From density inequalities to an energy bound: W⁵⁰⁺

W⁵⁰⁺ (chromium-like tungsten) has 24 electrons and a fixed nucleus, with H = Σᵢ(−½∇ᵢ² − 74/rᵢ) + W (continuum, nonrelativistic, atomic units), where W sums 1/rᵢⱼ over 276 pairs. A state with density ρ has kinetic energy T ≥ K∫ρ^(5/3) with K = 2.235 (Lieb–Thirring, with Frank, Hundertmark, Jex and Nam's constant), and ⟨W⟩ ≥ D(ρ) − C∫ρ^(4/3) with C = 1.68 (Lieb–Oxford), where D is the Hartree energy. Use them to bound W⁵⁰⁺'s lowest energy E.

Bounds are rounded outwards (lower ones down, upper ones up). Gaps and percentages come from the printed numbers.

The Hartree–Fock determinant [Ar] 3d⁶ ⁵D gives E ≤ −13199. It has T = 13200 against K∫ρ^(5/3) = 9637, and a repulsion 197 below its Hartree energy against the allowance C∫ρ^(4/3) = 421 (ρ spherically averaged). So Lieb–Thirring gives away 3563, or 27% of T, and Lieb–Oxford 224.

Without W, Lieb–Thirring gives E ≥ −1.471 × 74² × 24^(1/3) ≥ −23236, where the exact shells give −74²(2/2 + 8/8 + 14/18) ≥ −15212. To keep W, use D(ρ) ≥ ∫Vρ − D(σ), which drops D(ρ − σ) ≥ 0. Here σ is a sum of Gaussians of charges q and radii a, with the potential V = Σq erf(r/a)/r. Then E ≥ 24μ − D(σ) + ∫min[Kρ^(5/3) − Cρ^(4/3) − (74/r − V + μ)ρ], minimized over ρ at each point. With (q, a) = (0.25, 0.0029), (1.7, 0.014), (5.4, 0.043), (16.5, 0.11) and μ = −180, E ≥ −20831. That is still 5619 below the bare shells.

Instead, apply Lieb–Thirring only to a share ε of T, just to tame the concave term, and keep the rest exact. As f(ρ) = εKρ^(5/3) − Cρ^(4/3) ≥ −C²ρ/(4εK), that costs about εT + 24C²/(4εK) = 13200ε + 7.58/ε, which suggests ε ≈ 0.024. The full bound is best at ε = 0.024, which leaves 24 electrons in h = −0.488∇² − 74/r + V − C²/(0.096K), a shift of about 13.2. Then (q, a) = (1.3, 0.012), (6.5, 0.05), (16.4, 0.16) gives D(σ) ≤ 2116.84 (the unrounded sum of self-energies near 56.2, 337, 671 and cross terms near 185, 150, 718) and, per electron, the lower bounds 1s² −2494.32, 2s² −505.55, 2p⁶ −489.04, 3s² −195.80, 3p⁶ −188.95, 3d⁶ −177.23, so E ≥ −11522.66 − 2116.84 ≥ −13640.

A better line under f is a tangent to its convex envelope g, taken at the local value of σ: f(ρ) ≥ g(σ) + g′(σ)(ρ − σ). For ε = 0.031, g = f above ρ = (C/(2εK))³ = 1782, where the determinant has about 7.0 electrons. Now h = −0.4845∇² − 74/r + V + g′(σ), with (q, a) = (0.17, 0.0061), (1.2, 0.014), (6.4, 0.051), (16.3, 0.16). The tables give its terms at a few radii (adding V's parts as rounded), and then its filled levels beside the unscreened ones.

r | σ | V | g′(σ)
0.01 | 65400 | 17 + 83 + 140 + 115 = 355 | 97.2
0.02 | 18300 | 8 + 57 + 135 + 114 = 314 | 21.2
0.05 | 3960 | 3 + 24 + 107 + 111 = 245 | −6.54
0.1 | 669 | 2 + 12 + 64 + 102 = 180 | −10.2
0.2 | 150 | 0.8 + 6.0 + 32.0 + 75.2 = 114.0 | −10.2
0.5 | 0.041 | 0.3 + 2.4 + 12.8 + 32.6 = 48.1 | −10.2

subshell | electrons | −74²/(1.938n²) | determinant's orbital energy | level ≥
1s | 2 | −2826 | −2473 | −2452.10
2s | 2 | −706 | −500 | −502.47
2p | 6 | −706 | −484 | −488.53
3s | 2 | −314 | −188 | −193.74
3p | 6 | −314 | −180 | −187.51
3d | 6 | −314 | −169 | −176.46

With D(σ) ≤ 2086.54 (the unrounded sum of self-energies near 1.89, 41.0, 320, 662 and cross terms near 15.1, 23.9, 19.5, 164, 137, 701) and ∫[σg′(σ) − g(σ)] ≤ 85.69, E ≥ −11411.62 − 2086.54 − 85.69 ≥ −13584. Other shares, with σ refitted, give:

ε | constant shift: E ≥ | tangent: E ≥ | gain
0.008 | −14056 | −14056 | none
0.02 | −13649 | −13622 | 27
0.06 | −13961 | −13654 | 307
0.1 | −14525 | −13803 | 722

Evaluating each step in the determinant splits the gap (uncertified):

step | constant, ε = 0.024 | tangent, ε = 0.031
Lieb–Oxford | 224.0 | 224.0
Lieb–Thirring on εT | 85.5 | 110.5
replacing f by a line | 126.2 | 46.6
D(ρ − σ) | 0.6 | 0.1
the rest (orbital relaxation, mesh and rounding) | 4.7 | 3.8

The pointwise, constant and tangent bounds miss the determinant by 58%, 3.3% and 2.9% of its energy. In the last, Lieb–Oxford causes 58% of the gap. The bound −13584 closes 81% of the bare shells' gap. Onsager's smearing, which needs no share of T, gives the best bound, E ≥ −13378. The pointwise, constant and tangent bounds took 0.5, 0.8 and 4 seconds, but the constant one started from the σ of Onsager's bound, which took 2.